Three biased qubits, and one mode with tilted coupling

With Pauli matrices X, Y, Z and an untruncated oscillator a, in units of a's quantum,
H = 0.1(X₁ + X₂ + X₃) + Z₁ + Z₂ + Z₃ + a†a + (0.5(X₁ + X₂ + X₃) + 0.25(Z₁ + Z₂ + Z₃))(a + a†).
Bound the ground energy E from below, by sums of squares and by constraints on the ground state's moments.

Bounds are rounded outwards (lower ones down, upper ones up). Gaps and percentages come from the printed numbers.

H is real and commutes with permutations of the qubits. A Ritz state with up to 20 quanta gives E ≤ −4.89055996, which is S ≈ 1.88 below the uncoupled level at −3.015. Dropping the square A†A with A = 0.5(X₁ + X₂ + X₃) + 0.25(Z₁ + Z₂ + Z₃) + a leaves −0.9375 + 0.1(X₁ + X₂ + X₃) + Z₁ + Z₂ + Z₃ − 0.5(X₁X₂ + X₁X₃ + X₂X₃) − 0.25(X₁Z₂ + Z₁X₂ + X₁Z₃ + Z₁X₃ + X₂Z₃ + Z₂X₃) − 0.125(Z₁Z₂ + Z₁Z₃ + Z₂Z₃), so E ≥ −5.0301, a gap of 0.074 S.

Any other squares A†A may be dropped too, if what remains acts on the qubits alone. Letting A combine a, a† and qubit operators of the same symmetry gives −4.8954, closing 97% of that gap. Further terms in A, the best pair first, with the runners-up in brackets:
(X₁X₂a + X₁X₃a + X₂X₃a) and (X₁X₂a† + X₁X₃a† + X₂X₃a†): −4.8928, 98% closed (in their place, the pair with X₁X₂X₃a would reach about −4.8935 and that with (Z₁Z₂a + Z₁Z₃a + Z₂Z₃a) −4.8940).
(X₁a + X₂a + X₃a) and (X₁a† + X₂a† + X₃a†): −4.890654, 99.9% closed (in their place, the pair with X₁X₂X₃a would reach about −4.890751 and that with (Y₁Y₂a + Y₁Y₃a + Y₂Y₃a) −4.892690).

Allowing every A that is linear in the oscillator is the same as minimizing ⟨H⟩ over moments of degree 2 with all ⟨A†A⟩ ≥ 0, and gives −4.89056003. An eigenstate also has ⟨[H, O]⟩ = 0.
A ground state has ⟨O†[H, O]⟩ ≥ 0 as well, since O cannot lower its energy. One case limits the fourth moment:
O = a²: ⟨X₁a†²a + X₂a†²a + X₃a†²a + 0.5(Z₁a†²a + Z₂a†²a + Z₃a†²a) + 2a†²a²⟩ ≤ 0.

In the table O runs over the products whose commutator fits the degree, and ⟨Oᵢ†[H, Oⱼ]⟩ is a positive matrix. A row keeps the bound from a subset of its constraints if that came out higher.
constraints | moments | lower bound | gap/S | time
degree 2: squares | 65 | −4.89056003 | 3.7e-8 | 20 ms
and [H, O] | 65 | −4.89055999 | 1.6e-8 | 20 ms
and O†[H, O] | 65 | −4.89055999* | 1.6e-8 | 0.1 s
degree 4: squares alone | 158 | −4.89056003 | 3.7e-8 | 90 ms
and O†[H, O] for O = a² | 158 | −4.89056001 | 2.7e-8 | 0.1 s
and [H, O] | 158 | −4.89055998* | 1.1e-8 | 0.1 s
and O†[H, O] | 158 | −4.89055998* | 1.1e-8 | 5 s
*Proved, but the solver was too inaccurate to tell whether these constraints give more.
Squares of degree 4 alone gain nothing, as their quartic terms cannot cancel. The solver's residuals are bounded with the ground state's ‖aᵏψ‖ ≤ 2.25ᵏ, which follows from taking those powers for O. Maximizing ⟨H⟩ under the last row's constraints gives E ≤ −4.8863 with no trial state.

With ⟨H⟩ held below the Ritz bound, the sixth row encloses these moments of the equal mixture of ground states:
moment | first row's optimum (uncertified) | proved
⟨X₁⟩ | −0.667 | [−0.6670, −0.6669]
⟨Z₁⟩ | −0.741 | [−0.7409, −0.7408]
⟨X₁a⟩ | −1.068 | [−1.0682, −1.0681]
⟨Z₁a⟩ | −1.127 | [−1.1270, −1.1269]
⟨a²⟩ | 2.448 | [2.4475, 2.4476]
⟨a†a⟩ | 2.427 | [2.4269, 2.4270]